Cutting terrylene into fragments: lower bounds in the extended Hubbard model

The molecule is C₃₀H₁₆, with the SMILES c1cc2cccc3c4ccc5c6cccc7cccc(c8ccc(c(c1)c23)c4c85)c76. Its 30 carbons, numbered in that order, have one π orbital each, and the 37 bonds are 1–2–…–26, 28–29, 1–26, 3–27, 7–27, 8–28, 11–29, 12–30, 16–30, 20–30, 21–29, 24–28 and 25–27. The Hamiltonian is H = −Σ tᵢⱼhᵢⱼ + U Σ nᵢ↑nᵢ↓ + V Σ (nᵢ − 1)(nⱼ − 1), where hᵢⱼ = Σσ (c†ᵢσ cⱼσ + h.c.) hops along a bond. The hopping tᵢⱼ is 0.9 on 7–8, 11–12, 20–21 and 24–25, and 1 on the other bonds, with U = 4 and V = 1 on the bonds.

We bound E₀, the lowest energy of this finite lattice model with 30 π electrons, using interacting pieces of at most six atoms.

Bounds are rounded outwards (lower ones down, upper ones up). Gaps and percentages come from the printed numbers.

From above, the best determinant found, which breaks spin symmetry with |n↑ − n↓| up to 0.64, gives −20.486 and a matrix-product state of bond dimension 300 gives E₀ ≤ −23.653, with a hopping energy of −37.5. For a lower bound, put xᵢ = nᵢ − 1 and qᵢ = xᵢ²/2. Since Σxᵢ = 0, the on-site terms equal 4Σqᵢ. If H is cut into pieces, E₀ is at least the sum of their lowest eigenvalues, each taken over all electron numbers N and spins S (Anderson's bound).

Start with the bonds. Each term is shared equally among those of the 37 pieces that contain it. Like pieces share a row.

piece | how many | N, S | energy ≥
−h₁₂ + 2(q₁ + q₂) + x₁x₂ | 10 | 2, 0 | −1.5616
−h₂₃ + 2q₂ + (4/3)q₃ + x₂x₃ | 12 | 2, 0 | −1.6943
−h₃,₂₇ + (4/3)(q₃ + q₂₇) + x₃x₂₇ | 11 | 2, 0 | −1.8403
−0.9h₇₈ + (4/3)(q₇ + q₈) + x₇x₈ | 4 | 2, 0 | −1.6411

So E₀ ≥ −10×1.5616 − 12×1.6943 − 11×1.8403 − 4×1.6411 = −62.7553. The pieces' ground states disagree: ⟨q₃⟩ is 0.209 in {2, 3} but 0.229 in {3, 27} (the symmetry-averaged trial state has 0.166). Moving a little of a term to the piece where it contributes the higher energy raises the sum.

The next table tunes the shares, then adds a free-electron piece that spans the whole graph (its minimum is −Σ|one-electron levels|), and then lets overlapping pieces trade terms Sᵢ·Sⱼ, xᵢxⱼ and longer hops that cancel in the sum.

pieces | how many | atoms in each | equal | tuned | free piece | trades | gap/hopping energy | seconds
bonds | 37 | 2 | −62.76 | −62.60 | −39.68 | −39.68 | 43% | 2.1
stars (an atom and its neighbours) | 30 | 3–4 | −34.21 | −29.08 | −29.08 | −28.90 | 14% | 3.0
connected triples | 58 | 3 | −39.38 | −35.18 | −32.30 | −32.15 | 23% | 5.8
hexagons | 8 | 6 | −31.52 | −31.41 | −29.80 | −29.73 | 16% | 7.9
connected sets of four | 108 | 4 | −39.58 | −28.49 | −28.49 | −27.60 | 11% | 31
bonds with all their neighbours | 37 | 4–6 | −33.84 | −27.84 | −27.84 | −26.38 | 7.3% | 55

For the bonds with all their neighbours, the three steps remove 59%, 0% and 14% of the equal shares' gap. The stars end above the hexagons, although the latter have up to six atoms.

Here is a whole certificate on the bonds with all their neighbours, with the shares from the column “tuned” rounded. Eight pieces are left with no terms. Copies are images under the symmetries of H. A piece's slack is its mean in the symmetry-averaged trial state less its bound.

piece | copies | N, S | energy ≥ | slack
−0.05h₁₂ − 0.55h₂₃ − 0.4h₃₄ − 0.35h₃,₂₇ + 0.15(q₁ + q₄) + 1.65q₂ + 2q₃ + 0.55x₁x₂ + 0.3(x₂x₃ + x₃x₂₇) + 0.35x₃x₄ | 4 | 4, 0 or 6, 0 | −1.062 | 0.160
−0.4h₁₂ − 0.35h₁,₂₆ − 0.05h₂₃ + 1.4q₁ + 1.45q₂ − 0.05q₃ + 0.35q₂₆ + 0.35(x₁x₂ + x₂x₃) | 4 | 3, 1/2 or 5, 1/2 | −0.655 | 0.089
−0.55h₁₂ − 0.6h₁,₂₆ − 0.15h₂₅,₂₆ + 2.3q₁ + 0.75q₂ − 0.15q₂₅ + 2.05q₂₆ + 0.1x₁x₂ + 0.6x₁x₂₆ + 0.4x₂₅x₂₆ | 4 | 4, 0 | −1.069 | 0.124
−0.05h₁,₂₆ − 0.2h₂₄,₂₅ − 0.4h₂₅,₂₆ − 0.25h₂₅,₂₇ + 0.15q₁ + 1.5q₂₅ + 1.1q₂₆ + 0.1q₂₇ + 0.4x₁x₂₆ + 0.15x₂₄x₂₅ + 0.2(x₂₅x₂₆ + x₂₅x₂₇) | 4 | 5, 1/2 | −0.673 | 0.108
−0.15(h₃,₂₇ + h₂₅,₂₇) − 0.45h₆₇ − 0.3h₇₈ − 0.6h₇,₂₇ + 0.05(q₃ + q₂₅) + 0.5q₆ + 2.55q₇ + 1.9q₂₇ + 0.2x₃x₂₇ + 0.4x₆x₇ + 0.3(x₇x₈ + x₂₅x₂₇) + 0.5x₇x₂₇ | 4 | 6, 0 | −1.154 | 0.201
−0.3h₇₈ − 0.85h₈₉ − 0.35h₈,₂₈ − 0.5h₉,₁₀ + 0.05q₇ + 2.85q₈ + 3.2q₉ + 0.65q₁₀ + 0.15q₂₈ + 0.45x₇x₈ + 0.75x₈x₉ + 0.5(x₈x₂₈ + x₉x₁₀) | 4 | 4, 0 or 6, 0 | −1.541 | 0.269
−0.1h₇₈ − 0.15h₈₉ − 0.3h₈,₂₈ − 0.2(h₂₄,₂₈ + h₂₈,₂₉) + 1.05q₈ + 0.15q₉ + 0.05(q₂₄ + q₂₉) + 1.3q₂₈ + 0.1x₇x₈ + 0.25x₈x₉ + 0.2(x₈x₂₈ + x₂₈x₂₉) + 0.15x₂₄x₂₈ | 4 | 6, 0 | −0.711 | 0.123
−0.15(h₈,₂₈ + h₁₁,₂₉ + h₂₁,₂₉ + h₂₄,₂₈) − 0.2h₂₈,₂₉ + 0.05(q₈ + q₁₁ + q₂₁ + q₂₄) + q₂₈ + q₂₉ + 0.15(x₈x₂₈ + x₁₁x₂₉ + x₂₁x₂₉ + x₂₄x₂₈) + 0.2x₂₈x₂₉ | 1 | 6, 0 | −0.610 | 0.124

So E₀ ≥ −4×1.062 − 4×0.655 − 4×1.069 − 4×0.673 − 4×1.154 − 4×1.541 − 4×0.711 − 0.610 = −28.070. The slacks of all copies add up to 4.420, which is this certificate's gap up to rounding, and 24% of that lies in the piece on {7, 8, 9, 10, 28} and its images. The best entry in the table of all the cuts gives −26.38 ≤ E₀ ≤ −23.653.